Covering a molecule with small reduced density matrices: 9 electrons in 7 orbitals of the radical [CH2]C(S)Cl with its C2–S bond stretched to 3.25 Å

The radical C₂H₄ClS (SMILES [CH2]C(S)Cl, with its heavy atoms numbered from the left), with its C2–S bond stretched from 1.98 to 3.25 Å. Bond lengths in Å: C1–C2 1.42. We keep 9 electrons in 7 localized ROHF/cc-pVDZ orbitals of the doublet, and freeze the other 40. Filled in the mean field: 1 = σ(C1–C2), 2 = s(S), 3 = π(C1–C2), 4 = p(S). Half filled: 5 = p′(S). Empty: 6 = π*(C1–C2), 7 = σ*(C1–C2).

H = Σ h_pq E_pq + ½ Σ (pq|rs)(E_pq E_rs − δ_qr E_ps), where E_pq = a_p†a_q + b_p†b_q, and a and b annihilate up and down electrons. Our bounds are for this finite model, defined by these rounded integrals, with h_pq = h_qp, (pq|rs) = (qp|rs) = (rs|pq) and all others zero. Repulsion integrals under 5 were replaced by their mean field. All energies are in millihartree.
h11 = −3296, h22 = −3194, h33 = −2586, h44 = −2698, h55 = −2753, h66 = −2324, h77 = −2131, h12 = −2, h13 = −59, h15 = −7, h16 = −27, h17 = 74, h23 = −16, h25 = 95, h26 = −25, h34 = 4, h35 = 42, h36 = 123, h37 = 37, h46 = 8, h56 = 25, h67 = −30
(11|11) = 739, (11|22) = 151, (11|33) = 496, (11|44) = 148, (11|55) = 163, (11|66) = 500, (11|77) = 660, (22|22) = 559, (22|33) = 162, (22|44) = 462, (22|55) = 465, (22|66) = 154, (22|77) = 149, (33|33) = 438, (33|44) = 158, (33|55) = 174, (33|66) = 448, (33|77) = 477, (44|44) = 467, (44|55) = 418, (44|66) = 150, (44|77) = 146, (55|55) = 471, (55|66) = 164, (55|77) = 160, (66|66) = 486, (66|77) = 506, (77|77) = 644
(13|13) = 62, (16|16) = 24, (17|17) = 145, (24|24) = 91, (25|25) = 91, (35|35) = 8, (36|36) = 138, (37|37) = 27, (45|45) = 26, (67|67) = 40
(11|13) = −11, (11|15) = 7, (11|16) = 15, (11|17) = −8, (11|25) = −22, (11|35) = 40, (11|36) = −6, (11|37) = −19, (11|46) = 7, (11|56) = 13, (22|13) = 14, (22|17) = −8, (22|26) = 8, (22|35) = −32, (22|36) = −19, (22|46) = −9, (22|56) = −18, (33|16) = −6, (33|17) = −13, (33|25) = −25, (33|35) = 29, (33|36) = −21, (33|37) = −15, (33|46) = 6, (33|56) = 9, (44|13) = 13, (44|17) = −8, (44|26) = 6, (44|35) = −28, (44|36) = −17, (44|46) = −9, (44|56) = −16, (55|13) = 15, (55|17) = −8, (55|26) = 5, (55|35) = −33, (55|36) = −19, (55|46) = −7, (55|56) = −18, (55|67) = 5, (66|17) = 5, (66|25) = −23, (66|35) = 34, (66|37) = −8, (66|46) = 7, (66|56) = 14, (77|13) = −9, (77|15) = 6, (77|16) = 13, (77|25) = −21, (77|35) = 39, (77|37) = −12, (77|46) = 7, (77|56) = 13
(13|15) = 8, (13|17) = −16, (13|36) = −25, (13|67) = 41, (15|67) = 6, (16|36) = 5, (16|37) = 23, (17|36) = 105, (17|56) = 15, (17|67) = 14, (23|25) = −9, (25|26) = −5, (25|36) = 6, (35|36) = 6, (36|56) = 18, (36|67) = 8

We want to raise a lower bound on the energy E of the lowest doublet by treating small clusters of orbitals exactly. Which clusters should they be, and how much does it matter that they agree where they overlap? The variational 2-RDM (two-electron reduced density matrix) lower bound, or bootstrap, is a semidefinite program. Its unknowns are the one- and two-body moments (expectation values), and it minimizes ⟨H⟩ under conditions that the true state meets. The moments that it finds, the minimizer, need not be those of any state. They can be taken real, and averaged over spin rotations. For an open shell, averaging over rotations makes the program smaller but the bound weaker. We start with the sum rules ⟨N⟩ = 9, ⟨E_pq N⟩ = 9⟨E_pq⟩ and ⟨S²⟩ = ¾, and with ⟨O†O⟩ ≥ 0 for every O that removes two electrons (the P condition), adds two (Q) or moves one (G). At each step we try several further conditions, and keep the cheapest that gains at least three quarters as much as the best.

For orbital 1, say, n1 = E11, m1 = 2 − n1, q1 = n1 − 1, S1 is its spin, and z1, s1 and d1 project on zero, single and double occupation. A configuration lists the number of electrons in each orbital. The upper bound comes from a truncated configuration-interaction (CI) trial state, here multireference CISD (up to two electrons moved from 2222100 or 2202120), at −15837.884. Its main configurations, with their weights rounded down, are 2222100 94.4%, 2202120 3.9%, 1212111 0.91%, 0222102 0.33%, 2212020 0.09%, 2212110 0.04%. We build several such states with the help of full CI, which is affordable here, and pick one with a small error. Full CI also guides the search, by showing how much is left to gain. Numbers are computed in floating point unless they are called proved. Proved bounds are rounded outwards. Unproved energies and gains can be off by 1 in their last digit, as we round them so that they add up. Working uses the printed numbers, an expectation value given without working uses the unrounded moments, and a 0 may be a small number rounded.

Step 1. P, Q and G give −15840.468, which leaves a gap of 2.584. We show a few of the moments, rounded, in units of 10⁻⁴. We mostly pick ones that differ a lot from the trial state's, or that a test below depends on.
moment | meaning | trial state | minimizer
d6 | π*(C1–C2) doubly occupied | 414 | 447
d7 | σ*(C1–C2) doubly occupied | 40 | 55
S3·S5 | spin correlation of π(C1–C2) and p′(S) | 1 | 126
S5·S6 | spin correlation of p′(S) and π*(C1–C2) | −2 | −215
S6·S7 | spin correlation of π*(C1–C2) and σ*(C1–C2) | −42 | −54
E71² | a pair from σ(C1–C2) to σ*(C1–C2) | −1206 | −1325
E61E73 | electrons from σ(C1–C2) to π*(C1–C2) and from π(C1–C2) to σ*(C1–C2) | 86 | −54
Against the trial state, the minimizer changes the terms of H that move no electrons by +4.03. Among the others, it saves most on moving two electrons from σ(C1–C2) and π(C1–C2) to π*(C1–C2) and σ*(C1–C2) (−2.18), then a pair from σ(C1–C2) to σ*(C1–C2) (−1.73), then a pair from π(C1–C2) to π*(C1–C2) (−0.98).

Erdahl's T1 condition is ⟨O†O + OO†⟩ ≥ 0 for any sum O of products of three annihilators. The three-body terms cancel. T2 is like T1, but for products of a creator followed by two annihilators. The negative eigenvalues of the whole T1 matrix, over spin orbitals, add up to −839 in those units, with most weight on products of the orbitals 356 (42%), 157 (11%), 137 (7%) and 167 (6%). Those of T2 add up to −3609, led by 5†36 (11%), 6†56 (11%), 3†35 (11%) and 6†36 (6%).

To find the numbered tests, we scan thousands of simple inequalities at the minimizer, and pick a few that it breaks, favouring short ones with a large estimated gain.

(1) An odd number of electrons in p′(S) leaves a net spin. With Y = q5 and T = S5 + 2 S6, Y + 2Tz is odd, so its square is at least 1, and averaging over rotations gives 3Y² + 4T² ≥ 3.
⟨Y²⟩ = ⟨1 − s5⟩ = 10000 − 9963 = 37
⟨T²⟩ = ⟨¾ s5 + 3 s6 + 4 S5·S6⟩ = ¾(9963) + 3(127) + 4(−215) ≈ 6993
⟨3Y² + 4T² − 3⟩ = 3(37) + 4(6993) − 30000 = −1917, which is impossible. The trial state gives 1214.

(2) The spin of σ*(C1–C2) can't pair fully with σ(C1–C2) and π*(C1–C2) at once. They have spin j ≤ 1, and its product with a spin ½ is at least −(j + 1)/2. So S7·(S1 + S6) ≥ −s7.
⟨s7 + S1·S7 + S6·S7⟩ = 80 + (−51) + (−54) = −25, which is impossible. The trial state gives 2.1.

We can ask that a few orbitals have a positive reduced density matrix, with only the electron numbers and spins that the other orbitals can complete. Its higher moments are new unknowns, shared with any other condition on those orbitals.
A condition's cost is its number of Lagrange multipliers: one for an equation or inequality, and r(r + 1)/2 for each spin block with r rows, which makes 3724 for P, Q and G. Its least eigenvalue is that of its matrix at the current minimizer, in the moments' units, with a row for each distinct product of operators. Its gain is the rise in the bound when we add it and solve again. A density matrix has a row for each allowed state. Higher moments are chosen to make the least eigenvalue as large as possible, even where kept conditions share them.
We rank the small sets of orbitals by an estimate of their gain, and try the leading ones and a few others.
condition | cost | least eigenvalue | gain
density matrix of {5,6} | 15 | −20 | 0.035
density matrix of {1,2,5} | 104 | −1.4 | 0.004
density matrix of {1,3,7} | 104 | −1.3 | 0.854
density matrix of {1,6,7} | 104 | −1.3 | 0.852
density matrix of {3,5,6} | 104 | −18 | 0.132
We keep the density matrix of {1,3,7}, and the gap falls to 1.730.

T2′ extends T2 by letting each of its two squares add its own single annihilators, on any of the same orbitals, to O. Braces limit O to some orbitals. Doublet or quartet limits O to that spin. Three-positivity is ⟨O†O⟩ ≥ 0 for every O with terms of degree one and three, with the three-body moments as new unknowns.
How much of that density matrix was needed? Each of these follows from it, and is tried in its place.
condition | cost | least eigenvalue | gain | part of its gain
T1 on {1,3,7} | 37 | −9.9 | 0.155 | 18%
quartet T2 on {1,3,7} | 45 | −12 | 0.403 | 47%
density matrices of {1,3}, {1,7} and {3,7} | 45 | −4.9 | 0.077 | 9%
T2′ on {1,3,7} | 606 | −16 | 0.629 | 74%
T1 on {1,3,7} plus T2′ on {1,3,7} | 643 | – | 0.655 | 77%
three-positivity on {1,3,7} | 1094 | −10 | 0.851 | over 99%

Step 2.
moment | meaning | trial state | minimizer
d6 | π*(C1–C2) doubly occupied | 414 | 451
z3 | π(C1–C2) empty | 407 | 450
S3·S5 | spin correlation of π(C1–C2) and p′(S) | 1 | 163
S5·S6 | spin correlation of p′(S) and π*(C1–C2) | −2 | −238
E71² | a pair from σ(C1–C2) to σ*(C1–C2) | −1206 | −1333

(3) An odd number of electrons in p(S) and p′(S) leaves a net spin. With Y = m4 − q5 and T = S4 + S5 + 2 S6, Y + 2Tz is odd, so 3Y² + 4T² ≥ 3.
⟨Y²⟩ = ⟨1 + m4 + 2 z4 − s5 − 2 m4q5⟩ = 10000 + 14 + 2(0) − 9967 − 2(13) = 21
⟨T²⟩ = ⟨¾ s4 + ¾ s5 + 3 s6 + 2 S4·S5 + 4 S4·S6 + 4 S5·S6⟩ = ¾(13) + ¾(9967) + 3(84) + 2(0) + 4(0) + 4(−238) = 6785
⟨3Y² + 4T² − 3⟩ = 3(21) + 4(6785) − 30000 = −2797, which is impossible. The trial state gives 1214.

(4) The spin of p′(S) can couple to π(C1–C2) only while that holds one electron, and S3·S5 is −¾ in a singlet and ¼ in a triplet. So S3·S5 ≤ ¼ s3.
⟨¼ s3 − S3·S5⟩ = ¼(93) − 163 ≈ −140, which is impossible. The trial state gives 27.2.

An independent density matrix keeps its higher moments to itself, which matters only if it has two or more orbitals in common with another.
condition | cost | least eigenvalue | gain if independent | gain
density matrix of {3,5} | 15 | −77 | – | 0.075
density matrix of {1,3,5} | 104 | −19 | 0.104 | 0.146
density matrix of {1,4,7} | 104 | 0.01 | 0.000 | 0.000
density matrix of {1,6,7} | 104 | −0.90 | 0.124 | 0.141
density matrix of {3,5,6} | 104 | −21 | – | 0.177
density matrix of {3,5,7} | 104 | −19 | 0.125 | 0.139
density matrix of {4,5,6} | 104 | −7.3 | – | 0.085
We keep the density matrix of {3,5,6}, and the gap falls to 1.553.

Step 3.
moment | meaning | trial state | minimizer
m4 | holes in p(S) | 0 | 34
s5 | p′(S) singly occupied | 9981 | 9941
S5·S7 | spin correlation of p′(S) and σ*(C1–C2) | 0 | 22
E63² | a pair from π(C1–C2) to π*(C1–C2) | −3897 | −4014
E71² | a pair from σ(C1–C2) to σ*(C1–C2) | −1206 | −1324

The negative eigenvalues of T1 add up to −412, led by 356 (15%), 157 (15%), 136 (12%) and 167 (9%). Those of T2 add up to −1968, led by 3†36 (5%), 6†36 (5%), 7†36 (4%) and 5†36 (4%).

condition | cost | least eigenvalue | gain if independent | gain
density matrix of {1,3,5} | 104 | −0.50 | 0.000 | 0.044
density matrix of {1,3,6} | 104 | −0.88 | 0.041 | 0.112
density matrix of {1,5,6} | 104 | −1.9 | 0.047 | 0.052
density matrix of {1,6,7} | 104 | −0.83 | 0.112 | 0.125
density matrix of {2,3,5} | 104 | −0.02 | 0.000 | 0.000
We keep the density matrix of {1,6,7}, and the gap falls to 1.428.

Step 4.
moment | meaning | trial state | minimizer
s5 | p′(S) singly occupied | 9981 | 9942
S5·S6 | spin correlation of p′(S) and π*(C1–C2) | −2 | −23
S5·S7 | spin correlation of p′(S) and σ*(C1–C2) | 0 | 25
E63² | a pair from π(C1–C2) to π*(C1–C2) | −3897 | −4009
E71² | a pair from σ(C1–C2) to σ*(C1–C2) | −1206 | −1306
Against the trial state, the minimizer changes the terms of H that move no electrons by +3.01. Among the others, it saves most on moving a pair from π(C1–C2) to π*(C1–C2) (−1.55), then a pair from σ(C1–C2) to σ*(C1–C2) (−1.45), then two electrons from σ(C1–C2) and π(C1–C2) to π*(C1–C2) and σ*(C1–C2) (−0.57).

condition | cost | least eigenvalue | gain if independent | gain
density matrix of {1,3,6} | 104 | −0.31 | 0.020 | 0.074
density matrix of {1,4,7} | 104 | 0.01 | 0.000 | 0.000
density matrix of {1,5,6} | 104 | −2.0 | 0.021 | 0.036
density matrix of {1,5,7} | 104 | −1.6 | 0.018 | 0.021
density matrix of {3,5,7} | 104 | −1.4 | 0.048 | 0.063
We keep the density matrix of {1,3,6}, and the gap falls to 1.354.

In one more step we solve with 5 conditions, but the one that we would keep narrows the gap by only 2%. We stop without it.

These four additions cost 416. Leaving out each addition in turn would lose 0.140, 0.166, 0.087 and 0.074. For comparison, P, Q and G would leave 1.276 with the density matrices of all triples at a cost of 3640, or 0.645 with all of T1 at a cost of 6958, or 0.109 with all of T2′ at a cost of 74781.

For the member of the multiplet with Sz = S, which S₊ annihilates, instead of the average over rotations, P, Q and G alone would cost 10675 and leave an energy gap of 1.852.

For the conditions that we kept, the Lagrange multipliers write H as a constant plus terms with nonnegative expectation values (a sum-of-squares certificate, too long to print). Rounding them and the trial state, checking in exact arithmetic and rounding the result outwards proves −15839.238 ≤ E ≤ −15837.883.
Evaluating the certificate in the trial state shows where the remaining gap is, rounded so as to add up: 0.033 in P, 0.094 in Q, 1.089 in G, 0.035 in the density matrix of {1,3,7}, 0.055 in the density matrix of {3,5,6}, 0.015 in the density matrix of {1,6,7} and 0.033 in the density matrix of {1,3,6}. Full CI gives −15837.923, so 0.039 of the gap is the trial state's own error.